Order of two Bloch levels at M in a hexagonal lattice with plane group p6mm

A particle in the infinite continuum has H = −∇² + V, with

V = −0.2 C₁ + 0.4 C₂
C₁ = cos(3x − 2y) + cos(3x − y) + cos(2x − 3y) + cos(2x + y) + cos(x − 3y) + cos(x + 2y)
C₂ = cos 3x + cos 3y + cos(3x − 3y)

The coordinates are the phases bᵢ·r of the cell's reciprocal basis, so ∇² = ∂x² + ∂x∂y + ∂y², with energies in units of ħ²b₁²/2m. Reciprocal vectors G = (h, j) have integer entries, and |G|² = h² + hj + j².

At Bloch vector k = (1/2, 0), sector A is odd under (x, y) → (−x, −x + y) and (−x, −y). Sector B is even under (−x, −x + y) and (−x, −y). Bound their lowest levels, E_A and E_B, and Δ = E_B − E_A.

Bounds are rounded outwards (lower ones down, upper ones up), and each term in a sum's upper bound is rounded up. Percentages, and bounds on Δ for this V, come from the printed numbers.

Term by term V ≥ −(0.2×6 + 0.4×3) = −2.4, and subdividing the cell proves V ≥ v = −1.3.

Sector A has symmetrized waves of kinetic energy 0.25, 1.75, 2.25, …, of which nine are needed.

function | kinetic energy t | mean square
f₁ = sin(x/2) | 0.25 | 1/2
f₂ = sin(5x/2 − y) + sin(3x/2 + y) | 4.75 | 1
f₃ = sin(5x/2 − 2y) + sin(x/2 + 2y) | 5.25 | 1
f₄ = sin(5x/2) | 6.25 | 1/2
f₅ = sin(5x/2 − 3y) − sin(x/2 − 3y) | 7.75 | 1
f₆ = sin(7x/2 − 2y) + sin(3x/2 + 2y) | 9.25 | 1
f₇ = sin(7x/2 − y) + sin(5x/2 + y) | 9.75 | 1
f₈ = sin(7x/2 − 3y) + sin(x/2 + 3y) | 10.75 | 1
f₉ = sin(7x/2) | 12.25 | 1/2

C₁f₁ = −(1/2) f₂ − (1/2) f₃ + (1/2) f₅ + (1/2) f₆ + (1/2) f₇
C₂f₁ = −(1/2) f₄ − (1/2) f₅ + (1/2) f₈ + (1/2) f₉
Vf₁ = 0.1 f₂ + 0.1 f₃ − 0.2 f₄ − 0.3 f₅ − 0.1 f₆ − 0.1 f₇ + 0.2 f₈ + 0.2 f₉

So f₁ has energy θ = 0.25, and squared couplings (after normalization) w₂ = 0.1²×2 = 0.02, w₃ = 0.1²×2 = 0.02, w₄ = 0.2² = 0.04, w₅ = 0.3²×2 = 0.18, w₆ = 0.1²×2 = 0.02, w₇ = 0.1²×2 = 0.02, w₈ = 0.2²×2 = 0.08 and w₉ = 0.2² = 0.04. W = V − v is nonnegative with mean 1.3 in f₁, so Cauchy–Schwarz gives W ≥ |Wf₁⟩⟨Wf₁|/⟨f₁, Wf₁⟩ (Aronszajn). This rank-one term lifts the lowest level of −∇² + v from −1.05 to at least E, for any E between that and the next level, 0.45, at which Σ w/(t + v − E) ≤ 1.3²/(E + 1.05) − 1.3. At E = 0.186 the left side is 0.02/3.264 + 0.02/3.764 + 0.04/4.764 + 0.18/6.264 + 0.02/7.764 + 0.02/8.264 + 0.08/9.264 + 0.04/10.764 ≤ 0.0062 + 0.0054 + 0.0084 + 0.0288 + 0.0026 + 0.0025 + 0.0087 + 0.0038 = 0.0664 and the right is at least 0.0673, so E_A ≥ 0.186. V averages 0 in f₅, so f₁ + u f₅ has energy (0.25 − 1.2 u + 15.5 u²)/(1 + 2 u²), and u = 0.04 gives E_A ≤ 0.227.

Sector B starts at t = 0.25, 0.75, 1.75, …, of which ten are needed.

function | t | mean square
g₁ = cos(x/2) | 0.25 | 1/2
g₂ = cos(5x/2 − y) + cos(3x/2 + y) | 4.75 | 1
g₃ = cos(5x/2 − 2y) + cos(x/2 + 2y) | 5.25 | 1
g₄ = cos(5x/2) | 6.25 | 1/2
g₅ = cos(3x/2 − 3y) | 6.75 | 1/2
g₆ = cos(5x/2 − 3y) + cos(x/2 − 3y) | 7.75 | 1
g₇ = cos(7x/2 − 2y) + cos(3x/2 + 2y) | 9.25 | 1
g₈ = cos(7x/2 − y) + cos(5x/2 + y) | 9.75 | 1
g₉ = cos(7x/2 − 3y) + cos(x/2 + 3y) | 10.75 | 1
g₁₀ = cos(7x/2) | 12.25 | 1/2

C₁g₁ = (1/2) g₂ + (1/2) g₃ + g₅ + (1/2) g₆ + (1/2) g₇ + (1/2) g₈
C₂g₁ = (1/2) g₄ + (1/2) g₆ + (1/2) g₉ + (1/2) g₁₀
Vg₁ = −0.1 g₂ − 0.1 g₃ + 0.2 g₄ − 0.2 g₅ + 0.1 g₆ − 0.1 g₇ − 0.1 g₈ + 0.2 g₉ + 0.2 g₁₀

Here θ = 0.25, and w₂ = 0.1²×2 = 0.02, w₃ = 0.1²×2 = 0.02, w₄ = 0.2² = 0.04, w₅ = 0.2² = 0.04, w₆ = 0.1²×2 = 0.02, w₇ = 0.1²×2 = 0.02, w₈ = 0.1²×2 = 0.02, w₉ = 0.2²×2 = 0.08 and w₁₀ = 0.2² = 0.04. Now W has mean 1.3, and E = −0.56 lies between −1.05 and −0.55. The sum is 0.02/4.01 + 0.02/4.51 + 0.04/5.51 + 0.04/6.01 + 0.02/7.01 + 0.02/8.51 + 0.02/9.01 + 0.08/10.01 + 0.04/11.51 ≤ 0.005 + 0.005 + 0.008 + 0.007 + 0.003 + 0.003 + 0.003 + 0.008 + 0.004 = 0.046, against 1.3²/0.49 − 1.3 ≥ 2.148, so E_B ≥ −0.56. V averages 0 in g₉, so g₁ + u g₉ has energy (0.25 + 0.8 u + 21.5 u²)/(1 + 2 u²), and u = −0.019 gives E_B ≤ 0.25.

So far −0.787 ≤ Δ ≤ 0.064, which leaves the order open. Now let P project on a sector's n functions of least kinetic energy, listed above or not. Ritz's upper bound ignores the rest. Schur's lower bound keeps the couplings to them, but lowers V to −1.3 among them. Aronszajn's lowers W = V + 1.3 ≥ 0 to WP(PWP)⁻¹PW, and also bounds the second level, which Temple's inequality needs.

sector | n | Ritz (upper) | Schur | Aronszajn | Temple | (upper − best lower)/splitting | time
A | 1 | 0.250 | 0.184 | 0.187 | −1.851 | 449% | 3 ms
A | 3 | 0.250 | 0.183 | 0.187 | −0.079 | 449% | 3 ms
A | 7 | 0.235 | 0.189 | 0.191 | 0.001 | 314% | 3 ms
A | 16 | 0.19660 | 0.19648 | 0.19648 | 0.19493 | 0.86% | 4 ms
A | 36 | 0.19649426 | 0.19649345 | 0.19649346 | 0.19647317 | 0.0057% | 6 ms
A | 81 | 0.19649349 | 0.19649348 | 0.19649348 | 0.19649348 | 7.1×10⁻⁵% | 14 ms
B | 1 | 0.25 | −0.56 | −0.56 | no bound | 5779% | 3 ms
B | 3 | 0.250 | 0.201 | 0.203 | −0.457 | 335% | 3 ms
B | 7 | 0.242 | 0.203 | 0.205 | −0.340 | 264% | 3 ms
B | 16 | 0.210597 | 0.210504 | 0.210506 | 0.206545 | 0.65% | 3 ms
B | 36 | 0.2105129 | 0.2105100 | 0.2105100 | 0.2103064 | 0.021% | 6 ms
B | 80 | 0.21051011 | 0.21051010 | 0.21051010 | 0.21051009 | 7.1×10⁻⁵% | 11 ms

Hence 0.01401661 ≤ Δ ≤ 0.01401663, and A is lower. Among all the levels at this k (uncertified), E_A is band 1 and E_B is band 2.

First-order perturbation theory gives Δ = 0, missing the splitting. Second order gives 0.25 − 0.02/4.5 − 0.02/5 − 0.04/6 − 0.18/7.5 − 0.02/9 − 0.02/9.5 − 0.08/10.5 − 0.04/12 ≈ 0.19561 for A, which is provably too low, by about 6.3% of |Δ|. For B it gives 0.25 − 0.02/4.5 − 0.02/5 − 0.04/6 − 0.04/6.5 − 0.02/7.5 − 0.02/9 − 0.02/9.5 − 0.08/10.5 − 0.04/12 ≈ 0.21079, which is provably too high, by about 2.0% of |Δ|.

With λV in place of V, the two unrounded second-order sums predict Δ ≈ 0.015179 λ².

λ | predicted | certified Δ
−1 | 0.0152 | [0.0153, 0.0154]
0.25 | 0.000949 | [0.000936, 0.000937]
0.5 | 0.00379 | [0.00368, 0.00369]
1 | 0.0152 | [0.0140, 0.0141]
2 | 0.0607 | [0.0470, 0.0471]
4 | 0.243 | [0.0917, 0.0918]